Counting the bound states of a Morse-like well

(a) A particle on the line has H = −d²/dx² + V with V = e^(−3x) + (1/4)e^(−2x) − 2e^(−x) (ħ²/2m = 1). How many levels E₀ < E₁ < … lie below the continuum? Also enclose the highest of them.
(b) As in (a), with V = e^(−3x) + (1/2)e^(−2x) − 2e^(−x).
(c) As in (a), with V = e^(−3x) + e^(−2x) − 2e^(−x).

Bounds are rounded outwards (lower ones down, upper ones up). Gaps and percentages come from the rounded numbers as printed.

(a) Put y = e^(−x) > 0, so that y′ = −y and V = y³ + y²/4 − 2y. The continuum starts at 0, which is also the min–max value of any level that doesn't exist.

The Morse potential V₀ = 4y² − 6y has levels eₙ = −(1 − n)² for n < 1, and a continuum from 0. Since
  V − V₀ = y³ − 15y²/4 + 4y = y(y − 2)² + y²/4 ≥ 0
min–max gives E₁ ≥ 0. So there is at most one level.

Take ψ = (1 + 4y/3)φ with φ = y^(1/3) e^(−2y), so that ψ′/φ = 8y²/3 + 2y/9 − 1/3. Averaging over the normalized φ², ⟨yⁿ⁺¹⟩/⟨yⁿ⟩ = (3n + 2)/12, so ⟨y⟩ = 1/6, ⟨y²⟩ = 5/72, ⟨y³⟩ = 5/108, ⟨y⁴⟩ = 55/1296 and ⟨y⁵⟩ = 385/7776. Then
  norm = ⟨16y²/9 + 8y/3 + 1⟩ = 10/81 + 4/9 + 1 = 127/81
  kinetic = ⟨64y⁴/9 + 32y³/27 − 140y²/81 − 4y/27 + 1/9⟩ = 220/729 + 40/729 − 175/1458 − 2/81 + 1/9 = 157/486
  potential = ⟨16y⁵/9 + 28y⁴/9 − 17y³/9 − 61y²/12 − 2y⟩ = 385/4374 + 385/2916 − 85/972 − 305/864 − 1/3 = −38753/69984
and E₀ ≤ (157/486 − 38753/69984)/(127/81) < −0.1471. That is below 0, so the count is exactly one.

For real W(x), integrating ‖ψ′ + Wψ‖² by parts gives H = A†A + U, with A = d/dx + W and U = V + W′ − W². As A†A ≥ 0, E₀ ≥ inf U, and a number lies under U if the difference can be written with no negative term. With W = by + a, U = y³ + (1/4 − b²)y² − (2ab + b + 2)y − a², and inf U is largest near a = 0.468 and b = −1.31. For W = 12/25 − 34y/25,
  W′ = 34y/25 and W² = 1156y²/625 − 816y/625 + 144/625
  U = y³ − 3999y²/2500 + 416y/625 − 144/625
  U + 144/625 = y³ − 3999y²/2500 + 416y/625 = y(y − 4/5)² + y²/2500 + 16y/625 ≥ 0
so E₀ ≥ −144/625 = −0.2304.

So −0.2304 ≤ E₀ ≤ −0.1471, a gap of 56% of its binding energy. Numerically (uncertified) E₀ ≈ −0.14789. On the same scale the lower bound misses it by 56%, and the upper by 0.53%.

(b) Put y = e^(−x) > 0, so that y′ = −y and V = y³ + y²/2 − 2y.

The Morse potential V₀ = 4y² − 6y has levels eₙ = −(1 − n)² for n < 1, and a continuum from 0. Since
  V − V₀ = y³ − 7y²/2 + 4y = y(y − 2)² + y²/2 ≥ 0
min–max gives E₁ ≥ 0. So there is at most one level.

Take ψ = (1 + y)φ with φ = y^(1/3) e^(−2y), so that ψ′/φ = 2y² + 2y/3 − 1/3. Averaging over the normalized φ², ⟨yⁿ⁺¹⟩/⟨yⁿ⟩ = (3n + 2)/12, so ⟨y⟩ = 1/6, ⟨y²⟩ = 5/72, ⟨y³⟩ = 5/108, ⟨y⁴⟩ = 55/1296 and ⟨y⁵⟩ = 385/7776. Then
  norm = ⟨y² + 2y + 1⟩ = 5/72 + 1/3 + 1 = 101/72
  kinetic = ⟨4y⁴ + 8y³/3 − 8y²/9 − 4y/9 + 1/9⟩ = 55/324 + 10/81 − 5/81 − 2/27 + 1/9 = 29/108
  potential = ⟨y⁵ + 5y⁴/2 − 7y²/2 − 2y⟩ = 385/7776 + 275/2592 − 35/144 − 1/3 = −409/972
and E₀ ≤ (29/108 − 409/972)/(101/72) = −296/2727 < −0.1085. That is below 0, so the count is exactly one.

With W = by + a, U = y³ + (1/2 − b²)y² − (2ab + b + 2)y − a², and inf U is largest near a = 0.403 and b = −1.35. For W = 2/5 − 7y/5,
  W′ = 7y/5 and W² = 49y²/25 − 28y/25 + 4/25
  U = y³ − 73y²/50 + 13y/25 − 4/25
  U + 7/40 = y³ − 73y²/50 + 13y/25 + 3/200 = y(y − 3/4)² + (1/25)(y − 17/32)² + 19/5120 ≥ 0
so E₀ ≥ −7/40 = −0.175.

So −0.1750 ≤ E₀ ≤ −0.1085, a gap of 61% of its binding energy. Numerically (uncertified) E₀ ≈ −0.10929. On the same scale the lower bound misses it by 60%, and the upper by 0.72%.

(c) Put y = e^(−x) > 0, so that y′ = −y and V = y³ + y² − 2y.

The Morse potential V₀ = 4y² − 6y has levels eₙ = −(1 − n)² for n < 1, and a continuum from 0. Since
  V − V₀ = y³ − 3y² + 4y = y(y − 2)² + y² ≥ 0
min–max gives E₁ ≥ 0. So there is at most one level.

Take ψ = φ = y^(1/4) e^(−5y/3), so that ψ′/φ = 5y/3 − 1/4. Averaging over the normalized φ², ⟨yⁿ⁺¹⟩/⟨yⁿ⟩ = 3(2n + 1)/20, so ⟨y⟩ = 3/20, ⟨y²⟩ = 27/400 and ⟨y³⟩ = 81/1600. Then
  kinetic = ⟨25y²/9 − 5y/6 + 1/16⟩ = 3/16 − 1/8 + 1/16 = 1/8
  potential = ⟨y³ + y² − 2y⟩ = 81/1600 + 27/400 − 3/10 = −291/1600
and E₀ ≤ 1/8 − 291/1600 = −91/1600 < −0.0568. That is below 0, so the count is exactly one.

With W = by + a, U = y³ + (1 − b²)y² − (2ab + b + 2)y − a², and inf U is largest near a = 0.294 and b = −1.45. For W = 3/10 − 7y/5,
  W′ = 7y/5 and W² = 49y²/25 − 21y/25 + 9/100
  U = y³ − 24y²/25 + 6y/25 − 9/100
  U + 9/100 = y³ − 24y²/25 + 6y/25 = y(y − 12/25)² + 6y/625 ≥ 0
so E₀ ≥ −9/100 = −0.09.

So −0.0900 ≤ E₀ ≤ −0.0568, a gap of 57% of its binding energy. Numerically (uncertified) E₀ ≈ −0.05824. On the same scale the lower bound misses it by 55%, and the upper by 2.5%.